Onsager's bound for 24 line charges in a round harmonic trap

24 classical line charges (or point vortices) move in a plane: 3 of kind A (charge q = 2, stiffness s = 1), 4 of kind B (charge q = 1, stiffness s = 2), 15 of kind C (charge q = 1, stiffness s = 6) and 2 of kind D (charge q = 1, stiffness s = 8). A pair at distance r has the energy −qq′ ln r, and the trap gives each particle qsρ²/2, where ρ is its distance from the centre. A charge 10 of the same sign is fixed at the centre. Enclose the lowest energy E₀.

Bounds are rounded outwards (lower ones down, upper ones up). Percentage gaps come from the printed bounds.

Onsager's idea is to smear each charge over a disc of radius a. By Newton's theorem that can only lower the repulsions, and it adds the self-energy q²(1/8 − ½ ln a). The result is a charged fluid, whose energy is convex in its density, so it can't lie below the fluid's equilibrium.

The fluid. A layer that encloses the charge y balances at ρ² = y/s, and adds (y/2)(1 − ln(y/s)) per unit charge, whose integral is y²(3/8 − ¼ ln(y/s)). Stiffer kinds lie inside, with empty gaps between them.
kind | y | ρ | energy
D | 10 to 12 | 1.118 to 1.225 | 7.482
C | 12 to 27 | 1.414 to 2.121 | −29.790
B | 27 to 31 | 3.674 to 3.937 | −97.147
A | 31 to 37 | 5.568 to 6.083 | −257.821
The total is −377.276.

Smearing also raises a particle's trap energy by (1/4)qsa². The two costs are least at a² = q/s, when the disc has the fluid's density, and then total q²(3/8 − ½ ln a). The table uses the unrounded a.
kind | a | cost each | cost in all
A | 1.4142 | 0.80685 | 2.421
B | 0.7071 | 0.54829 | 2.193
C | 0.4082 | 0.82294 | 12.344
D | 0.3536 | 0.89486 | 1.790
Subtracting 18.748 gives E₀ ≥ −396.03.

The best of 300 numerical descents gives −396.03 ≤ E₀ ≤ −388.06. Its particles lie at these ρ:
kind | fluid | crystal | 2a | median distance to the nearest particle of any kind
A | 5.57–6.08 | 3 at 5.66–5.67 | 2.83 | 3.81
B | 3.67–3.94 | 4 at 3.85–3.87 | 1.41 | 2.13
C | 1.41–2.12 | 15 at 1.73–1.86 | 0.82 | 0.69
D | 1.12–1.22 | 2 at 1.20 | 0.71 | 0.76

Overlapping discs account for 0.3% of the gap (uncertified, from unrounded values): 13 CC pairs within 0.82, the closest at 0.66. The rest is the smeared crystal's energy above the fluid's. Relative to Σq² = 33, the gap is 24%. Other shapes, each at its best size, do no better:
smearing | lower bound | gap
hollow rings | −397.62 | 29%
Gaussian clouds | −396.67 | 26%
discs of one radius, 0.524 | −400.4 | 37%